Six spin-polarized fermions on Haldane's sphere at 2l = 10 with dipolar repulsion

N = 6 spin-polarized fermions share the 11 orbitals of one Landau level on a sphere, a finite shell with l = 5. That is one flux quantum below the value 2l = (5/2) N − 4 of Jain's ν = 2/5 state. With n_m the number of pairs of angular momentum 2l − m (m odd), and Haldane's pseudopotentials V_m as coefficients,
H = 2.8016 n₁ + 0.411 n₃ + 0.2152 n₅ + 0.1555 n₇ + 0.1333 n₉.
These are the rounded values for 10/r³ in the n = 0 Landau level, with r the chord in magnetic lengths ℓ and radius √5. There is no neutralizing background. Bound the ground-state energy E.

Bounds are rounded outwards (lower ones down, upper ones up), and the certificate's constant down. Gaps come from the printed numbers.

The 5 numbers n_m ≥ 0 sum to 15. Spread evenly over the pair states they give 17.25, the mean energy of all 462 states. The occupations 01110001110 of the L_z orbitals give E ≤ 13.83. An unrestricted determinant (30 ms) gives E ≤ 13.38. The best vector in 32 occupation states (10 ms) gives E ≤ 11.68. Gaps to the best upper bound are given as shares of the 5.57 gained below that mean.

Minimizing ⟨H⟩ over mean n_m, under conditions that every state obeys, bounds E from below. The rank-k density multipole has the square G_k = 6 + 2 Σ R_k(m) n_m ≥ 0, where the 6j symbol in R_k(m) = 11(−1)^m{5 5 10−m; 5 5 k} makes it a polynomial in x = (10 − m)(11 − m)/60 − 1: R₁ = x, R₂ = (60 x² + x − 20)/39. The five holes form h_m = n_m − (1/11) w_m ≥ 0 pairs in a channel of w_m states, so n₁ ≥ 19/11, n₃ ≥ 15/11, n₅ ≥ 1 and so on.
With G₁ alone, the minimum 5.26 has n₃ = 135/13 and n₅ = 60/13, where R₁ ≈ −0.067, −0.500 and G₁ = 0. Dually, with rounded multipliers, every V_m ≥ 0.4411 + 0.4518 R₁, and Σ R_k n_m ≥ −3, so E ≥ 15·0.4411 − 3·0.4518 ≥ 5.26.
With G₁ and G₂ alone, the minimum 8.12 has n₁ ≈ 1.16, n₃ = 185/17 and n₉ = 65/22, where R₂ ≈ −0.115, −0.508, 0.900 and G₁ = G₂ = 0. Dually, again with rounded multipliers, every V_m ≥ 1.4920 + 3.0190 R₁ + 1.7329 R₂, so E ≥ 15·1.4920 − 3·4.7519 ≥ 8.12.
With G₁, …, G₆ alone, the minimum 8.33 has n₁ ≈ 1.27, n₃ ≈ 10.47, n₅ ≈ 0.449 and n₉ ≈ 2.81, where R₆ ≈ −0.126, −0.368, 0.378, 0.300 and G₁ = G₂ = G₆ = 0.
With G₁, …, G₈ alone, the minimum 9.54 has n₁ ≈ 1.88, n₃ ≈ 8.41, n₅ ≈ 1.86, n₇ ≈ 1.81 and n₉ ≈ 1.04, where R₇ ≈ −0.038, −0.362, 0.038, 0.062, −0.067 and G₁ = G₂ = G₆ = G₇ = 0.
Each row gives the bound, and the multipole that its minimum violates most, both from unrounded n_m.
conditions | E ≥ | gap | worst multipole | time
G_k, k ≤ 1 | 5.26 | 115% | G₂ = −5.8 | <1 ms
G_k, k ≤ 2 | 8.12 | 64% | G₇ = −2.4 | <1 ms
G_k, k ≤ 3 | 8.12 | 64% | G₇ = −2.4 | <1 ms
G_k, k ≤ 4 | 8.12 | 64% | G₇ = −2.4 | <1 ms
G_k, k ≤ 5 | 8.12 | 64% | G₇ = −2.4 | <1 ms
G_k, k ≤ 6 | 8.33 | 60% | G₇ = −2.0 | <1 ms
G_k, k ≤ 8 | 9.54 | 38% | all ≥ 0 | <1 ms
all G_k, holes | 9.54 | 38% | all ≥ 0 | <1 ms

A rounded certificate for the full linear program subtracts
1.331 G₁ + 0.619 G₂ + 0.015 G₆ + 0.602 G₇
from H, leaving the constant −15.4020 and pair energies ≥ 1.6631. So E ≥ 15·1.6631 − 15.4020 ≥ 9.54. The best trial state's excess of 2.14 over that sits, by unrounded values, in G₂ (39%), G₇ (34%) and G₁ (25%), with the other 2% in smaller terms.

For cubic O, O†O + OO† has no three-body part, so it constrains the n_m too. Its positivity for O = a†a†a† (T1: 11 blocks up to 2×2, 10 ms) gives 10.39 (gap 23%). Adding O = a†a†a (T2: 15 blocks up to 5×5, 30 ms) gives 11.14 (gap 9.7%). In all, 11.14 ≤ E ≤ 11.68, with the lower bound from the run with T2, whose own certificate isn't printed.

The mean n_m at each optimum, and the structure factor from all the unrounded n_m (uncertified):
m | x | spread evenly | linear program | + T1, T2 | best trial
1 | 0.50 | 5.18 | 1.88 | 2.61 | 2.83
3 | −0.07 | 4.09 | 8.41 | 6.82 | 6.67
5 | −0.50 | 3.00 | 1.86 | 2.96 | 2.73
7 | −0.80 | 1.91 | 1.81 | 1.46 | 1.61
9 | −0.97 | 0.82 | 1.04 | 1.14 | 1.16
G_k/6 for k = 1, …, 10, linear program: 0, 0, 0.86, 1.76, 0.90, 0, 0, 0.41, 0.61, 0.47.
+ T1, T2: 0.03, 0.17, 0.87, 1.39, 0.66, 0.36, 0.19, 0.29, 0.59, 0.46.
Best trial: 0.07, 0.22, 0.79, 1.34, 0.67, 0.32, 0.20, 0.35, 0.60, 0.44.

Adding ⟨H⟩ ≤ 11.68 and extremizing each quantity proves that every ground state has 2.61 ≤ ⟨n₁⟩ ≤ 2.89, 6.13 ≤ ⟨n₃⟩ ≤ 7.05, 6.27 ≤ ⟨G₄⟩ ≤ 9.15 and G₁ ≤ 0.627. As L(L + 1) = 30 G₁, its angular momentum is L ≤ 3, out of a possible 15.